Order of two Bloch levels at Y in an orthorhombic lattice with space group Pmn2₁

A particle in the infinite continuum has H = −∇² + V, with

V = 0.6 C₁ − C₂ − 0.8 C₃ − 0.8 C₄
C₁ = cos y
C₂ = cos x sin y
C₃ = cos x sin z
C₄ = sin y cos z

The coordinates are the phases bᵢ·r of the cell's reciprocal basis, so ∇² = ∂x² + 1.5∂y² + 2∂z², with energies in units of ħ²b₁²/2m. Reciprocal vectors G = (h, j, l) have integer entries, and |G|² = h² + 1.5j² + 2l².

At Bloch vector k = (0, 1/2, 0), sector A is even under (x, y, z) → (−x, y, z), and odd under (x + π, −y, z + π). Sector B is even under (−x, y, z) and (x + π, −y, z + π). Bound their lowest levels, E_A and E_B, and Δ = E_B − E_A.

Bounds are rounded outwards (lower ones down, upper ones up). Percentages and bounds on Δ come from the printed numbers.

Term by term V ≥ −(0.6×1 + 1×1 + 0.8×1 + 0.8×1) = −3.2, and subdividing the cell proves V ≥ v = −2.25.

Sector A has symmetrized waves of kinetic energy 0.375, 1.375, 2.375, …, of which 13 are needed.

function | kinetic energy t | mean square
f₁ = sin(y/2) | 0.375 | 1/2
f₂ = cos x cos(y/2) | 1.375 | 1/4
f₃ = cos(y/2) cos z | 2.375 | 1/4
f₄ = cos(y/2) sin z | 2.375 | 1/4
f₅ = cos x sin(y/2) sin z | 3.375 | 1/8
f₆ = cos x sin(y/2) cos z | 3.375 | 1/8
f₇ = sin(3y/2) | 3.375 | 1/2
f₈ = cos 2x sin(y/2) | 4.375 | 1/4
f₉ = cos x cos(3y/2) | 4.375 | 1/4
f₁₀ = cos(3y/2) cos z | 5.375 | 1/4
f₁₁ = cos 2x cos(y/2) sin z | 6.375 | 1/8
f₁₂ = cos x sin(3y/2) cos z | 6.375 | 1/8
f₁₃ = cos 2x sin(3y/2) | 7.375 | 1/4

C₁f₁ = −(1/2) f₁ + (1/2) f₇
C₂f₁ = (1/2) f₂ − (1/2) f₉
C₃f₁ = f₅
C₄f₁ = (1/2) f₃ − (1/2) f₁₀
Vf₁ = −0.3 f₁ − 0.5 f₂ − 0.4 f₃ − 0.8 f₅ + 0.3 f₇ + 0.5 f₉ + 0.4 f₁₀
C₁f₂ = (1/2) f₂ + (1/2) f₉
C₂f₂ = (1/4) f₁ + (1/4) f₇ + (1/4) f₈ + (1/4) f₁₃
C₃f₂ = (1/2) f₄ + (1/2) f₁₁
C₄f₂ = (1/2) f₆ + (1/2) f₁₂
Vf₂ = −0.25 f₁ + 0.3 f₂ − 0.4 f₄ − 0.4 f₆ − 0.25 f₇ − 0.25 f₈ + 0.3 f₉ − 0.4 f₁₁ − 0.4 f₁₂ − 0.25 f₁₃

So f₁ has energy θ = 0.375 − 0.3 = 0.075, and squared couplings (after normalization) w₂ = 0.5²/2 = 0.125, w₃ = 0.4²/2 = 0.08, w₅ = 0.8²/4 = 0.16, w₇ = 0.3² = 0.09, w₉ = 0.5²/2 = 0.125 and w₁₀ = 0.4²/2 = 0.08. Orthogonal to f₁ and f₂, H ≥ t + v ≥ 2.375 − 2.25 = 0.125. So E = −0.39 is a lower bound if the Schur complement of H − E on f₁ and f₂ is nonnegative. Each other function lowers that by at most the product of its couplings over t + v − E, which leaves 1/2 × [[a, b], [b, c]], with
a = 0.465 − 0.08/0.515 − 0.25/1.515 − 0.125/2.515 − 0.08/3.515 ≥ 0.072
c = 1.0325 − 0.08/0.515 − 0.1025/1.515 − 0.07625/2.515 − 0.08/4.515 − 0.03125/5.515 ≥ 0.755
|b| = |−0.25 + 0.075/1.515 − 0.075/2.515| ≤ 0.231
As a > 0 and ac ≥ b², E_A ≥ −0.39. From above, f₁ + u f₂ has energy (0.075 − 0.5 u + 0.8375 u²)/(1 + 0.5 u²), and u = 0.3 gives E_A ≤ 0.01.

Sector B starts at t = 0.375, 1.375, 2.375, …, of which 13 are needed.

function | t | mean square
g₁ = cos(y/2) | 0.375 | 1/2
g₂ = cos x sin(y/2) | 1.375 | 1/4
g₃ = sin(y/2) sin z | 2.375 | 1/4
g₄ = sin(y/2) cos z | 2.375 | 1/4
g₅ = cos x cos(y/2) cos z | 3.375 | 1/8
g₆ = cos x cos(y/2) sin z | 3.375 | 1/8
g₇ = cos(3y/2) | 3.375 | 1/2
g₈ = cos 2x cos(y/2) | 4.375 | 1/4
g₉ = cos x sin(3y/2) | 4.375 | 1/4
g₁₀ = sin(3y/2) cos z | 5.375 | 1/4
g₁₁ = cos 2x sin(y/2) sin z | 6.375 | 1/8
g₁₂ = cos x cos(3y/2) cos z | 6.375 | 1/8
g₁₃ = cos 2x cos(3y/2) | 7.375 | 1/4

C₁g₁ = (1/2) g₁ + (1/2) g₇
C₂g₁ = (1/2) g₂ + (1/2) g₉
C₃g₁ = g₆
C₄g₁ = (1/2) g₄ + (1/2) g₁₀
Vg₁ = 0.3 g₁ − 0.5 g₂ − 0.4 g₄ − 0.8 g₆ + 0.3 g₇ − 0.5 g₉ − 0.4 g₁₀
C₁g₂ = −(1/2) g₂ + (1/2) g₉
C₂g₂ = (1/4) g₁ − (1/4) g₇ + (1/4) g₈ − (1/4) g₁₃
C₃g₂ = (1/2) g₃ + (1/2) g₁₁
C₄g₂ = (1/2) g₅ − (1/2) g₁₂
Vg₂ = −0.25 g₁ − 0.3 g₂ − 0.4 g₃ − 0.4 g₅ + 0.25 g₇ − 0.25 g₈ + 0.3 g₉ − 0.4 g₁₁ + 0.4 g₁₂ + 0.25 g₁₃

Here θ = 0.375 + 0.3 = 0.675, and w₂ = 0.5²/2 = 0.125, w₄ = 0.4²/2 = 0.08, w₆ = 0.8²/4 = 0.16, w₇ = 0.3² = 0.09, w₉ = 0.5²/2 = 0.125 and w₁₀ = 0.4²/2 = 0.08. Keeping g₁ and g₂, with E = −0.19 below 2.375 − 2.25:
a = 0.865 − 0.08/0.315 − 0.25/1.315 − 0.125/2.315 − 0.08/3.315 ≥ 0.342
c = 0.6325 − 0.08/0.315 − 0.1025/1.315 − 0.07625/2.315 − 0.08/4.315 − 0.03125/5.315 ≥ 0.243
|b| = |−0.25 − 0.075/1.315 + 0.075/2.315| ≤ 0.275
As a > 0 and ac ≥ b², E_B ≥ −0.19. From above, g₁ + u g₂ has energy (0.675 − 0.5 u + 0.5375 u²)/(1 + 0.5 u²), and u = 0.82 gives E_B ≤ 0.47.

So far −0.2 ≤ Δ ≤ 0.86, which leaves the order open. Now let P project on a sector's n functions of least kinetic energy, listed above or not. Ritz's upper bound ignores the rest. Schur's lower bound keeps the couplings to them, but lowers V to −2.25 among them. Aronszajn's lowers W = V + 2.25 ≥ 0 to WP(PWP)⁻¹PW, and also bounds the second level, which Temple's inequality needs.

sector | n | Ritz (upper) | Schur | Aronszajn | Temple | (upper − best lower)/splitting | time
A | 1 | 0.08 | −1.03 | −0.95 | no bound | 260% | 5 ms
A | 4 | −0.03 | −0.29 | −0.25 | −0.57 | 55% | 4 ms
A | 9 | −0.135 | −0.175 | −0.172 | −0.229 | 9.3% | 5 ms
A | 24 | −0.15871 | −0.15975 | −0.15971 | −0.16521 | 0.25% | 6 ms
A | 58 | −0.1595578 | −0.1595611 | −0.1595610 | −0.1595970 | 0.00081% | 11 ms
B | 1 | 0.68 | −0.97 | −0.91 | no bound | 401% | 5 ms
B | 4 | 0.41 | −0.02 | 0.06 | −1.03 | 88% | 4 ms
B | 9 | 0.269 | 0.221 | 0.224 | 0.025 | 11% | 5 ms
B | 24 | 0.2389 | 0.2368 | 0.2368 | 0.2158 | 0.53% | 6 ms
B | 58 | 0.2372089 | 0.2372039 | 0.2372040 | 0.2370897 | 0.0012% | 12 ms

Hence 0.3967618 ≤ Δ ≤ 0.3967699, and A is lower. Among all the levels at this k (uncertified), E_A is band 1 and E_B is band 2.

First-order perturbation theory gives Δ = 0.6. Second order gives 0.075 − 0.125/1 − 0.08/2 − 0.25/3 − 0.125/4 − 0.08/5 ≈ −0.221 for A, which is provably too low, by about 15% of |Δ|. For B it gives 0.675 − 0.125/1 − 0.08/2 − 0.25/3 − 0.125/4 − 0.08/5 ≈ 0.379, which is provably too high, by about 36% of |Δ|.

Against E_B ≈ 0.2372, at n = 9 the Ritz value, 0.2687, is 0.0315 too high and the Schur bound, 0.2211, is 0.0161 too low. The omitted part of the state has mean kinetic energy 6.4 and mean potential −0.4 (uncertified), where the bound assumes −2.25. Giving every omitted function the least of their kinetic energies, 5.375, makes the Schur bound 0.2039, which multiplies its error by 2.1. Using the floor −3.2 instead makes the Schur bound 0.2041, which multiplies its error by 2.1.